An electron around a charged core in a ring with a magnetic field: local-energy bounds

In effective atomic units, H = ½(−i∇ + A)² − 1/r acts in the 2D continuum region 0.5 < r < 1, with ψ = 0 on both walls. The vector potential A_φ = 2r describes a uniform field B = 4. States go as e^(imφ). Bound E, the lowest level with m = −1, from both sides. Levels are counted within that sector.

Bounds, including intermediate ones, are rounded outwards (lower ones down, upper ones up). Gaps and shortfalls come from the printed numbers.

Here ½(m/r + A_φ)² = 0.5/r² − 2 + 2r². Since −1/r − 2 + 2r² ≥ −3.5, and the lowest level without it is at least 20.43, E ≥ 16.93. The terms −2 + 2r² are at least −1.5. Removing the walls at r = 0.5 and 1 lowers every level, to the Coulomb level n = 1 + 1/2 = 3/2, so E ≥ −1²/(2·1.5²) − 1.5 ≥ −1.723. A share 0.1 of the kinetic energy holds −1/r above its level n = 3/2, −(2/9)/0.1. The other 0.9 sees the empty cavity, whose lowest level exceeds 20.43, so E ≥ 0.9·20.43 − (2/9)/0.1 − 1.5 ≥ 14.66.

Put r = 0.5 + ½x and write the radial function as f(x). On 0 < x < 1,
  Hf = [−(4 + 8x + 4x²)f″ − (4 + 4x)f′ − (3 + 8x − 2x² − 4x³ − x⁴)f]/(2 + 4x + 2x²).
The boundary conditions are f(0) = 0 and f(1) = 0. If f > 0 inside, E lies between the extremes of the local energy e = Hf/f (Barta). For e to stay finite, f needs f″(0) = −f′(0) and f″(1) = −½f′(1).

For f = a₀ + a₁x + a₂x² + a₃x³ + a₄x⁴ that means a₀ = 0, a₁ + 2a₂ = 0, a₀ + a₁ + a₂ + a₃ + a₄ = 0 and a₁ + 6a₂ + 15a₃ + 28a₄ = 0, so f = 26x − 13x² − 32x³ + 19x⁴ = x(1 − x)(26 + 13x − 19x²). Then e = (898 + 1945x + 1221x² + 282x³ + 40x⁴ − 63x⁵ − 19x⁶)/(52 + 130x + 66x² − 50x³ − 38x⁴), which is least near x = 0.21 and greatest at x = 1, so 16.6 ≤ E ≤ 26.9.

Degree 5 allows:
  f = x(1 − x)(6 + 3x − 7x² + 2x³) = 6x − 3x² − 10x³ + 9x⁴ − 2x⁵,
  f′ = 6 − 6x − 30x² + 36x³ − 10x⁴,
  f″ = −6 − 60x + 108x² − 40x³,
  (2 + 4x + 2x²)·Hf = 270x + 177x² − 422x³ − 145x⁴ + 108x⁵ − 9x⁶ + 22x⁷ + x⁸ − 2x⁹,
  e = (270 + 447x + 25x² − 120x³ − 12x⁴ − 21x⁵ + x⁶ + 2x⁷)/(12 + 30x + 10x² − 18x³ − 6x⁴ + 4x⁵).
Expand both polynomials in x^j(1 − x)^(7 − j):
j | numerator | denominator | ratio
0 | 270 | 12 | 22.50
1 | 2337 | 114 | 20.50
2 | 8377 | 442 | 18.95
3 | 16160 | 902 | 17.92
4 | 18148 | 1042 | 17.42
5 | 11848 | 680 | 17.42
6 | 4140 | 232 | 17.84
7 | 592 | 32 | 18.50
The denominators are positive, so f has no other zero and e is a weighted mean of the ratios. Rows 4 and 0, rounded outwards, prove 17.41 ≤ E ≤ 22.50.

Degree 7 does better:
  f = x(1 − x)(98 + 49x − 79x² − 32x³ + 40x⁴ − 8x⁵) = 98x − 49x² − 128x³ + 47x⁴ + 72x⁵ − 48x⁶ + 8x⁷,
  f′ = 98 − 98x − 384x² + 188x³ + 360x⁴ − 288x⁵ + 56x⁶,
  f″ = −98 − 768x + 564x² + 1440x³ − 1440x⁴ + 336x⁵,
  (2 + 4x + 2x²)·Hf = 3562x + 5571x² − 5444x³ − 9031x⁴ + 3182x⁵ + 3101x⁶ − 1004x⁷ + 175x⁸ − 104x⁹ − 16x¹⁰ + 8x¹¹,
  e = (3562 + 9133x + 3689x² − 5342x³ − 2160x⁴ + 941x⁵ − 63x⁶ + 112x⁷ + 8x⁸ − 8x⁹)/(196 + 490x + 234x² − 282x³ − 206x⁴ + 80x⁵ + 48x⁶ − 16x⁷).
Expand both polynomials in x^j(1 − x)^(9 − j):
j | numerator | denominator | ratio
0 | 3562 | 196 | 18.173
1 | 41191 | 2254 | 18.275
2 | 204985 | 11210 | 18.286
3 | 575413 | 31540 | 18.244
4 | 1003517 | 55152 | 18.195
5 | 1127248 | 62006 | 18.180
6 | 815032 | 44762 | 18.208
7 | 365264 | 20008 | 18.256
8 | 91900 | 5032 | 18.263
9 | 9872 | 544 | 18.147
Rows 9 and 2 prove 18.147 ≤ E ≤ 18.286. Subdivision sharpens that to 18.147 ≤ E ≤ 18.254, with e least at x = 1.

The next level in the sector is Δ ≈ 59.3 higher. Polynomials fitted to flatten e about a numerical solution's energy, checked exactly, give:
degree | lower | upper | gap/Δ | seconds
6 | 17.98 | 18.49 | 0.0086 | 0.009
8 | 18.2195 | 18.2276 | 1.4e-4 | 0.01
10 | 18.22341 | 18.22354 | 2.2e-6 | 0.02
12 | 18.22347643 | 18.22347719 | 1.3e-8 | 0.02

At E ≈ 18.2235 the eigenfunction's series begins x − 0.5x² − 1.31x³ + 0.530x⁴ + 0.569x⁵, and f/98 begins x − 0.5x² − 1.31x³ + 0.480x⁴ + 0.735x⁵. The printed f of degree 7 has ⟨r⟩ ≈ 0.7492, against 0.7492 for the eigenfunction (both uncertified). Its bounds are 0.0018 Δ apart, while its mean energy is only 2.1e-8 Δ above E (from unrounded values). The comparison bounds fall short of the best upper bound by 0.022 Δ (potential's minimum), 0.34 Δ (free atom) and 0.060 Δ (shared kinetic energy).

Local-energy bounds on the same level with ∂ψ/∂r = −σψ at r = 1:
σ | lower | upper
0 | 2.719 | 2.720
1 | 4.685 | 4.686
10 | 12.506 | 12.507
∞ (ψ = 0) | 18.223 | 18.224